Temple and Schur bounds for Ni₂Fe₂ as an open chain of 4

Sites 1, 4 are Ni²⁺ (s = 1); sites 2, 3 are Fe³⁺ (s = 5/2). H = Σ J Sᵢ·Sⱼ over 3 bonds (model values, cm⁻¹):
J = 50 on 2–3
J = 30 on 1–2, 3–4
Bound E(S), the lowest energy of total spin S, and find the ground state's spin.

Bounds are rounded outwards (lower ones down, upper ones up), and the squared elements w and the terms of Schur's sum are rounded up. Errors and differences come from the printed numbers.

With S(…) summing spins, H is H₀ = 50 S(1,3)·S₂ plus V = −20 S₁·S₂ + 30 S₃·S₄. If S(1,3) and S(1,2,3) have spins a and b, H₀ has Kambe's levels ε = −25 a(a+1) + 25 b(b+1) − 218.75. Piece by piece,
  −20 S₁·S₂ ≥ −20×1×(5/2) = −50
  30 S₃·S₄ ≥ −30×1×(5/2 + 1) = −105
So V ≥ −50 − 105 = −155.

By Weyl, a sector's nth level is at least its nth ε − 155; ρ is this bound for n = 2. Its first Kambe state has ⟨H⟩ = η ≥ E, where each bond of V adds J × projection factors × the dot product of the groups it joins. V's squared elements w to other states follow from 6j symbols, and only nonzero ones are listed. Temple gives E ≥ η − Σw/(ρ − η) if η < ρ. The Schur complement gives E ≥ L if L < ρ and Σ w/(ε − 155 − L) ≤ η − L.

S = 0, 3 multiplets: (a, b) = (7/2, 1) at ε = −562.5, (5/2, 1) at −387.5, (3/2, 1) at −262.5.
  η = −562.5 − 20×(2/7)×(−45/4) + 30×(45/28)×(−2) = −8325/14, between −594.6429 and −594.6428, and ρ = −542.5.
  To (5/2, 1) at −387.5: w = (−20 + 30)²×100/147 < 68.03
  Temple: E ≥ −594.6429 − 68.03/52.1428 ≥ −595.948.
  Schur: L = −595.917 works, as 68.03/53.417 ≤ 1.2736 ≤ 1.2741.

S = 1, 7 multiplets: (a, b) = (7/2, 1) at ε = −562.5, (7/2, 2) at −462.5, (5/2, 0) at −437.5, (5/2, 1) at −387.5, …
  η = −562.5 − 20×(2/7)×(−45/4) + 30×(45/28)×(−1) = −3825/7, between −546.428572 and −546.428571, and ρ = −617.5.
  To (7/2, 2) at −462.5: w = 30²×1125/784 < 1291.46
  To (5/2, 0) at −437.5: w = 30²×40/63 < 571.429
  To (5/2, 1) at −387.5: w = (−2×20 + 30)²×25/147 < 17.0069
  To (5/2, 2) at −287.5: w = 30²×25/882 < 25.5103
  Temple fails, as η ≥ ρ.
  Schur: L = −634.819 works, as 1291.46/17.319 + 571.429/42.319 + 17.0069/92.319 + 25.5103/192.319 ≤ 74.568971 + 13.502895 + 0.184219 + 0.132646 = 88.388731 ≤ 88.390428.

S = 2, 9 multiplets: (a, b) = (7/2, 1) at ε = −562.5, (7/2, 2) at −462.5, (5/2, 1) at −387.5, (7/2, 3) at −312.5, …
  η = −562.5 − 20×(2/7)×(−45/4) + 30×(45/28) = −450, and ρ = −617.5.
  To (7/2, 2) at −462.5: w = 30²×2025/784 < 2324.62
  To (5/2, 1) at −387.5: w = (−2×20 − 30)²×25/147 < 833.334
  To (5/2, 2) at −287.5: w = 30²×5/98 < 45.9184
  Temple fails, as η ≥ ρ.
  Schur: L = −631.062 works, as 2324.62/13.562 + 833.334/88.562 + 45.9184/188.562 ≤ 171.406873 + 9.409612 + 0.243519 = 181.060004 ≤ 181.062.

S = 3, 9 multiplets: (a, b) = (7/2, 2) at ε = −462.5, (7/2, 3) at −312.5, (5/2, 2) at −287.5, (3/2, 2) at −162.5, …
  η = −462.5 − 20×(2/7)×(−37/4) + 30×(65/84)×2 = −5085/14, between −363.2142858 and −363.2142857, and ρ = −467.5.
  To (7/2, 3) at −312.5: w = 30²×8000/3087 < 2332.362
  To (5/2, 2) at −287.5: w = (−3×20 − 30)²×10/49 < 1653.062
  To (5/2, 3) at −137.5: w = 30²×40/1029 < 34.98543
  Temple fails, as η ≥ ρ.
  Schur: L = −491.997 works, as 2332.362/24.497 + 1653.062/49.497 + 34.98543/199.497 ≤ 95.2101074 + 33.397216 + 0.1753683 = 128.7826917 ≤ 128.7827142.

Diagonalization certifies −594.98598 ≤ E(0) ≤ −594.98597. Errors from that upper end, relative to η − E ≈ −594.6428 + 594.98597 = 0.34317, with Schur and Ritz keeping the lowest Kambe states exactly:
  Weyl: ≥ −717.5 (35701%)
  Temple: ≥ −595.948 (280%)
  1 state: ≥ −595.917 (271%), ≤ −594.6428 (100%)
  2 states: ≥ −594.98662 (0.19%), ≤ −594.98534 (0.18%)
Second-order perturbation theory, −594.6428 − 68.03/175 ≈ −595.032, is too low by 13% of η − E.

For other spins Weyl gives E(4) ≥ −467.5 from (7/2, 3), E(5) ≥ −267.5 from (7/2, 4), E(6) ≥ −17.5 from (7/2, 5), and no less for the rest. That leaves S = 0, 1 and 2 open. With every sector diagonalized, E(0) ≤ −594.98597 and any other spin has E ≥ −567.8256, so 0 is lowest, by at least 27.16037 cm⁻¹.